Stark shift of 1H-indazole at 30 kV/cm

Treat 1H-indazole (SMILES c1ccc2[nH]ncc2c1) as a rigid rotor with principal axes a, b and c, ignoring nuclear spin. Its calculated dipole (B3LYP/def2-SVPD) is 1.36 D along the a axis and 1.12 D along the b axis. With no angular momentum about the field, a state is a function of the field's direction n = (x, y, z) in the frame (a, b, c). In GHz, with its rounded rotational constants, a coupling of 0.5034 per D·kV/cm and L = −i n×∇ on the unit sphere,

H = 3.97 L_x² + 1.62 L_y² + 1.15 L_z² − 20.5x − 16.9y.

Bound its lowest eigenvalue E, and how well 30 kV/cm orients the dipole. All claims are about this model, not about experiment.

Bounds, including derived ones and any figure marked "at least", are rounded outwards (lower ones down, upper ones up), and the field term's minimum is rounded down. Gaps and percentages come from the printed bounds.

The field term alone gives E ≥ −26.5681. To use the kinetic energy, take Barta's bound E ≥ min Hψ/ψ with ψ = exp(k·n). The linear part of this local energy is (2.77k_x − 20.5)x + (5.12k_y − 16.9)y, when k_z = 0, and the rest is −3.97(n×k)_x² − 1.62(n×k)_y² − 1.15(n×k)_z². Cancelling the linear part, with k ≈ (7.4, 3.3, 0), proves E ≥ −132, worse than before. The better choice k = (1.8, 1.2, 0) has

Hψ/ψ ≈ −15.514x − 10.756y − 1.656x² + 4.968xy − 3.726y² − 10.966z².

Add 10.97(x² + y² + z² − 1), which is zero, and complete the squares:

9.314(x + 0.2667y − 0.8328)² + 6.582(y − 0.5028)² + 0.0044z² − 19.094.

Done in exact fractions, this gives E ≥ −19.10.

From above, k = (2.3, 1.5, 0) has |⟨n⟩| = coth 2|k| − 1/(2|k|) = 0.8179447, with |k| = 2.745906, and energy (0.8179447/2.745906)(1.385·2.3² + 2.56·1.5² − 20.5·2.3 − 16.9·1.5). Hence E ≤ −17.697.

For a convergent ladder, keep the spherical harmonics up to J, and within the rest replace the field term by its minimum, about −26.5681. That lowers H and leaves only shell J + 1 coupled; higher shells lie above 1.15(J + 2)(J + 3) − 26.5681. At J = 0 the coupled levels solve E = −20.5²/[3(−23.80 − E)] − 16.9²/[3(−21.45 − E)], the rest of shell 1 lies at −20.98, and the bound is the least of all these.

J | lower | Ritz (upper) | gap/|E| | time
0 | −31 | 0 | 174% | 4 ms
1 | −26 | −13 | 73% | 6 ms
2 | −20.0 | −17.0 | 17% | 6 ms
3 | −17.90 | −17.68 | 1.2% | 6 ms
4 | −17.778 | −17.766 | 0.068% | 7 ms
5 | −17.77265 | −17.77229 | 0.0020% | 7 ms
6 | −17.772525 | −17.772516 | 5.1×10⁻⁵% | 10 ms
7 | −17.772523 | −17.772521 | 1.1×10⁻⁵% | 10 ms

So the exponentials miss E by 7.5% from below and 0.42% from above, and the ladder passes them at J = 3 and J = 4. Second-order perturbation theory, −(20.5²/2.77 + 16.9²/5.12)/3 = −69.2, is too low by at least 51. Harmonic libration about the field, with quanta 7.817 and 11.69, gives half their sum less 26.5681, or −16.81, too high by at least 0.96. Taken alone, the dipole along a gives [−13.684, −13.683] and the dipole along b gives [−9.0557, −9.0556]; their sum is too low by at least 4.9.

E is concave in the field, and its slope against the relative field is −√(20.5² + 16.9²)⟨cos⟩, for the angle between dipole and field. At 29.7 and 30.3 kV/cm it is at least −17.55598 and −17.98932, against at most −17.77252 midway. So (−17.55598 + 17.77252)/0.01 ≤ √(20.5² + 16.9²)⟨cos⟩ ≤ (−17.77252 + 17.98932)/0.01, and for 1H-indazole ⟨cos⟩ lies in [0.81503, 0.81602]. The last Ritz state has ⟨n⟩ = (0.683, 0.453, 0), uncertified, for a dipole along (0.772, 0.636, 0). The next eigenvalue of this H, 2.77 above E without a field, lies in [−8.859750, −8.859745] by the last row's matrices, which is 8.91277 to 8.91278 above it.

Gaps and ratios use the printed bounds unless stated. Intermediate decimals and uncertified values are each rounded from full precision, but the libration estimate uses the printed ones. The comparisons with E use the table's best bounds, which are tighter than the worked exponentials'.